Certified correlations of the spin-½ compass comb with a field along z

Each cell n ∈ ℤ has spins aₙ and bₙ of length ½ (ħ = 1), and

H = Σₙ [aˣₙaˣₙ₊₁ + 0.25 aᶻₙbᶻₙ − 0.5 (aᶻₙ + bᶻₙ)].

Bound the mean of O = aˣₙbˣₙ, averaged over n, in every ground state, and then other correlations.

Bounds are rounded outwards (lower ones down, upper ones up). Widths come from the printed bounds.

The spectrum of O runs from −0.25 to 0.25. A matrix-product state of bond dimension χ = 16 has energy at most U = −0.5366 per cell. A ground state of H is a trial state for H + tΣₙO, so if that operator's energy is at least L(t), then t⟨O⟩ ≥ L(t) − U.

For t = 0.5, that operator is the sum of the translates of

K = aˣ₁aˣ₂ + 0.25 aᶻ₁bᶻ₁ − 0.375 aᶻ₁ − 0.125 aᶻ₂ − 0.5 bᶻ₁ + 0.5 aˣ₁bˣ₁.

The sectors of K begin at −(4 + √29)/16 ≈ −0.587 for even parity under Π(−1)^(s − m) and −0.540 for odd. So ⟨O⟩ ≥ (−0.587 + 0.5366)/0.5 ≥ −0.101.

For t = −0.5, take

K = aˣ₁aˣ₂ + 0.25 aᶻ₁bᶻ₁ − 0.375 aᶻ₁ − 0.125 aᶻ₂ − 0.5 bᶻ₁ − 0.5 aˣ₁bˣ₁.

The sectors of K begin at −(4 + √29)/16 ≈ −0.587 for even parity and −0.540 for odd. So ⟨O⟩ ≤ (−0.587 + 0.5366)/(−0.5) ≤ 0.101.

Averaged over translations, any state's density matrix on the consecutive sites a₁, b₁, a₂, b₂, a₃, b₃, a₄, b₄ (written a₁…b₄) has equal marginals on its first and last six spins. Minimizing the energy over all such matrices, at round values of t picked with hindsight from the optimization below, gives:

t | L(t) | ⟨O⟩
−0.5 | −0.567 | ≤ 0.061
−0.2 | −0.5453 | ≤ 0.044
−0.1 | −0.5421 | ≤ 0.055
0.1 | −0.5421 | ≥ −0.055
0.2 | −0.5453 | ≥ −0.044
0.5 | −0.567 | ≥ −0.061

With t optimized for each side, and shown rounded, the interval closes as follows. Each row rests on separate certificates, which are not printed. Widths are fractions of the operator's spectral range.

best cluster tried of each length, by L(0) | L(0) | best t (lower, upper) | ⟨O⟩ | width | time
a₁b₁a₂ | −0.563 | 0.54, −0.54 | −0.100 to 0.100 | 40% | 0.03 s
a₁…b₂ | −0.563 | 0.554, −0.554 | −0.096 to 0.096 | 38% | 0.03 s
a₁…a₃ | −0.5461 | 0.307, −0.307 | −0.063 to 0.063 | 25% | 0.05 s
a₁…b₃ | −0.5461 | 0.31, −0.31 | −0.062 to 0.062 | 25% | 0.07 s
a₁…a₄ | −0.5411 | 0.20, −0.20 | −0.044 to 0.044 | 18% | 0.3 s
a₁…b₄ | −0.5411 | 0.20, −0.20 | −0.044 to 0.044 | 18% | 2 s

Without any U, a₁…b₄ allows −0.25 to 0.25; with U = −0.5351 (χ = 1), −0.050 to 0.050.

The same method bounds other means. The last two columns, from the density matrix that gives L(0) and from the trial state, are uncertified.

operator | spectral range | proved on a₁…b₄ | width | at L(0) | trial state
aˣₙaˣₙ₊₁ | 0.5 | −0.228 to −0.166 | 12% | −0.201 | −0.210
aᶻₙbᶻₙ | 0.5 | 0.078 to 0.161 | 17% | 0.120 | 0.102
aᶻₙ | 1 | 0.157 to 0.321 | 16% | 0.240 | 0.205
bᶻₙ | 1 | 0.489 to 0.5 | 1.1% | 0.500 | 0.500
aˣₙbˣₙ | 0.5 | −0.044 to 0.044 | 18% | 0.000 | 0.000
aʸₙbʸₙ | 0.5 | −0.027 to 0.027 | 11% | 0.000 | 0.000
aᶻₙaᶻₙ₊₁ | 0.5 | 0.042 to 0.151 | 22% | 0.100 | 0.060
aʸₙaʸₙ₊₁ | 0.5 | 0.010 to 0.087 | 15% | 0.053 | 0.021
bᶻₙbᶻₙ₊₁ | 0.5 | 0.239 to 0.25 | 2.2% | 0.250 | 0.250

These averages over n have consequences. The term 0.25 aᶻₙbᶻₙ has a positive mean energy, at least 0.019. The signs of ⟨aˣₙbˣₙ⟩ and ⟨aʸₙbʸₙ⟩ stay open.